Delsarte–Yudin and Cohn–Woo three-point bounds for 16 axes on ℝP⁴ with the exponential repulsion exp(−2r)

N = 16 undirected axes in ℝ⁵ act as classical particles. Two at an angle θ have the distance r = sin θ. The energy E sums exp(−2r) over all 120 pairs, and E₀ is its minimum.

Bounds are rounded outwards (lower ones down, upper ones up). The percentages that pairs and triples leave or close come from the printed bounds.

Write exp(−2r) as f(t), with t = cos²θ. The zonal polynomials of ℝP⁴ are P₁ = (5t − 1)/4, P₂ = (21t² − 14t + 1)/8, P₃ = (429t³ − 495t² + 135t − 5)/64, P₄ = (2431t⁴ − 4004t³ + 2002t² − 308t + 7)/128, … By the addition theorem, each structure factor S_k = 1 + (1/8) Σ_pairs P_k(t) is a sum of squares. For h = Σ c_k P_k,
E = 128 c₀ − 8 h(1) + Σ_pairs (f − h) + 8 Σ_(k≥1) c_k S_k,
so E₀ ≥ 128 c₀ − 8 h(1) if h ≤ f and c₁, c₂, … ≥ 0.

Where should h touch f? The uniform moments are ⟨t^j⟩ = 1/5, 3/35, 1/21, … If S₁ to S_m vanished, a particle's 15 partners would have Σ t^j = 16⟨t^j⟩ − 1 = 11/5, 13/35, −5/21, … up to j = m. Rule m, the Gauss or Radau quadrature for these sums, puts w partners at each root t of a polynomial. As f's derivatives are nonnegative, its Hermite interpolant there is an h ≤ f. Each has c_k ≥ 0, and proves E₀ ≥ 8 Σ w f. The last column is the rule's own 1 + Σ w P_(m+1)(t), which no real configuration can make negative. All entries are calculated from the unrounded t and w.
m | polynomial | t (w) | f(t) | lower bound | S_(m+1)
1 | 75t − 11 | 0.147 (15) | 0.1576 | 18.9152 | −0.13
2 | t(77t − 13) | 0 (1.97), 0.169 (13.03) | 0.1353, 0.1615 | 18.96580 | 2.0
At m = 3, 21t² + 126t − 19 has a root outside (0, 1). Rule 2 has S₄ = 0.58, S₅ = 0.83, S₆ = 1.5, S₇ = 0.57, S₈ = 1.2, and nothing negative up to k = 14, so by duality those degrees add nothing.

For an explicit h of degree 2, round the nodes to 0, 0.15, 0.15 (doubled where h is tangent). Calculated unrounded and shown to 7 decimals, f's divided differences are
order 0: 0.1353353, 0.1581978, 0.1581978
order 1: 0.152417, 0.1715896
order 2: 0.1278174
h = 0.1353353 + 0.152417t + 0.1278174t(t − 0.15)
= 0.1353353 + 0.1332444t + 0.1278174t²
= 0.1729399 + 0.1747648 P₁ + 0.0486924 P₂.
Here f − h = t(t − 0.15)² f⁽³⁾(ξ)/6 ≥ 0, h(1) = 0.3963971 and E₀ ≥ 18.9651.

Could real particles follow rule 2? Call its shells A, B. The polynomials ℓ_a = Σ ℓ_ak P_k that are 1 on shell a and 0 on the others are −0.1846 − 4.7385 P₁, 1.1846 + 4.7385 P₁. Sums of their products would be uniform averages, so a pair in shell c, at t, would carry 16 Σ ℓ_ak ℓ_bk P_k(t)/n_k − ℓ_a(1)δ_bc − ℓ_b(1)δ_ac triangles with the other sides a and b, where n_k = 1, 14 counts harmonics. The table uses the unrounded t and ℓ.
ab on c | Gram determinant (best signs) | count
AA on A | 1 | 3.976
AB on A | 0.831 | −3.007
BB on A | 0.662 | 16.038
AA on B | 0.831 | −0.454
AB on B | 0.662 | 2.424
BB on B | 0.632 | 9.607
The count is negative for AB on A and AA on B.

For three distinct particles x, y, z let u = x·y, v = x·z, p = y·z − uv and q = (1 − u²)(1 − v²). The zonal polynomials of the azimuths about x become Q₀ = 1, Q₁ = p, Q₂ = (4p² − q)/3, Q₃ = 2p³ − pq, Q₄ = (16p⁴ − 12p²q + q²)/5, Q₅ = (16p⁵ − 16p³q + 3pq²)/3, … Averaged over triples, for i, j of the parity of k, M_k[i, j] = 14⟨u^i v^j Q_k⟩ + ⟨u^(i+j) (1 − u²)^k⟩ is positive semidefinite, by the same addition theorem, and the Gram determinant requires q ≥ p². A semidefinite program adds this up to total degree D, and interval arithmetic verifies its bound (D = 24 lost precision and is left out).
D | moments | nearest shells t (w) with w > 0.06, uncertified | lower bound | seconds
8 | 14 | 0 (1.6), 0.14 (7.1), 0.19 (6.3) | 18.96790 | 0.1
12 | 33 | 0.06 (3.9), 0.15 (4.5), 0.2 (6.5) | 18.970285 | 0.2
16 | 63 | 9×10⁻⁵ (0.5), 0.1 (6.7), 0.2 (7.8) | 18.970478 | 1.3
20 | 107 | 0.004 (0.5), 0.1 (6.7), 0.2 (7.8) | 18.970512 | 3.7

The best of 1000 numerical descents has, numerically, 2 kinds of site (10 + 6). Its pairs lie at t = 1/25 (×15), 1/9 (×45), 1/5 (×60), where f = 0.1409, 0.1517, 0.1672. Its verified energy gives 18.970512 ≤ E₀ ≤ 18.970919. Random positions average 21.455, so the correlation energy (the amount that the upper bound saves) is 2.484. Pairs alone leave 0.21% of the correlation energy. Triples close 41.0% of that at D = 8, 87.6% at D = 12, 91.4% at D = 16 and 92.0% at D = 20, leaving 0.016%.

At D = 12 the gain over pairs (uncertified) falls to 8% without M₁, 18% without M₂ and under 1% without M₃. It stays above 95% without any one of q ≥ p², M₀, M₄ and M₅. These tests don't cover the other constraints. At D = 20, S₁ to S₄ are 0, 0.0014, 2.0, 0.47 in the relaxed optimum (where 0 means under 10⁻⁴) and 0, 0.0027, 2.0, 0.47 in the trial. On the trial, the certificate's slack comes from penalized triangles (73%), M₃ (25%) and smaller terms (2%). No pair's slack can exceed the gap, so interval bounds on it show that a ground state has every r ≥ 0.6.